Quantum Max Cut on a graph with 7 vertices and 10 edges

On 7 qubits, hᵢⱼ = (1 − SWAPᵢⱼ)/2 projects on a singlet. Bound the top eigenvalue λ of Σ hᵢⱼ over the 10 edges 1–2, 1–3, 2–3, 2–7, 3–4, 3–5, 4–5, 5–6, 5–7, 6–7.

Bounds are rounded outwards (lower ones down, upper ones up). Percentages come from the printed bounds, and the share of λ that the matching achieves is rounded down.

Any state's score bounds λ from below. A maximum cut, {1,3,4,6,7} | {2,5}, misses 1–3, 3–4, 6–7, and scores 7/2 as a product state. Singlets on the matching 2–7, 3–4, 5–6 leave 1/4 on the other edges, and score 3 + 7/4 = 4.75.

From above, a star of d edges has Σh ≤ (d+1)/2, so the positive parts of 2⟨h⟩ − 1 form a fractional matching. Its dual, yᵢ + yⱼ ≥ 1 with y = 1/2 on every vertex, gives λ ≤ (10 + 3.5)/2 = 6.75.

Squares of Hermitian operators are nonnegative, and expand by h² = h and {hᵢⱼ, hᵢₖ} = (hᵢⱼ + hᵢₖ − hⱼₖ)/2. Images are under (1 6)(2 7)(3 5).
  (3 − 2(h₁₂ + h₁₃ + h₂₃))² = 9 − 6(h₁₂ + h₁₃ + h₂₃), weight 1, 2 images
  (3 − 2(h₃₄ + h₃₅ + h₄₅))² = 9 − 6(h₃₄ + h₃₅ + h₄₅), weight 1
The weighted sum is ≥ 0, with constant 2×9 + 9 = 27. Each coefficient of −h should reach 6:
  1–2, 6–7: 6
  1–3, 5–6: 6
  2–3, 5–7: 6
  2–7: 0, short by 6
  3–4, 4–5: 6
  3–5: 6
Since h ≤ 1, λ ≤ (27 + 6)/6 = 5.5.

Diagonalization certifies 5.21607 ≤ λ ≤ 5.21608. Measured from the lower end, the stars are 29% off and these squares 5.4%. At level k of a hierarchy, a semidefinite program finds the best sum of squares of degree-k polynomials in Paulis or swaps:
  Pauli level 1 (12 moments): λ ≤ 6.6251, 27% off
  swap level 1 (69 moments): λ ≤ 5.3354, 2.3% off
  Pauli level 2 (69 moments): λ ≤ 5.2580, 0.80% off
  swap level 2 (125 moments, 0.7 s): λ ≤ 5.21608, <0.001% off

Uncertified ⟨h⟩ at swap level 1 (in brackets, the top eigenstate), for one edge of each symmetry class: 0.40 (0.37) on 1–2, 0.76 (0.81) on 1–3, 0.33 (0.26) on 2–3, 0.89 (0.92) on 2–7, 0.57 (0.55) on 3–4, 0.33 (0.32) on 3–5.

Total spin 7/2 scores 0. For each lower total spin S, the top eigenvalue, and its bound from swap level 1 with ⟨hS²⟩ = S(S+1)⟨h⟩ imposed:
  S = 5/2, irrep [6,1], dimension 7 − 1 = 6: x/2 ≈ 2.828, where x³ − 11x² + 35x − 27 = 0; bound 2.828
  S = 3/2, irrep [5,2], dimension 21 − 7 = 14: 4.649; bound 4.700
  S = 1/2, irrep [4,3], dimension 35 − 21 = 14: 5.216; bound 5.308
Only S = 1/2 has a bound reaching λ.

By the printed squares alone, the matching achieves 4.75/5.5 ≥ 86.3% of λ.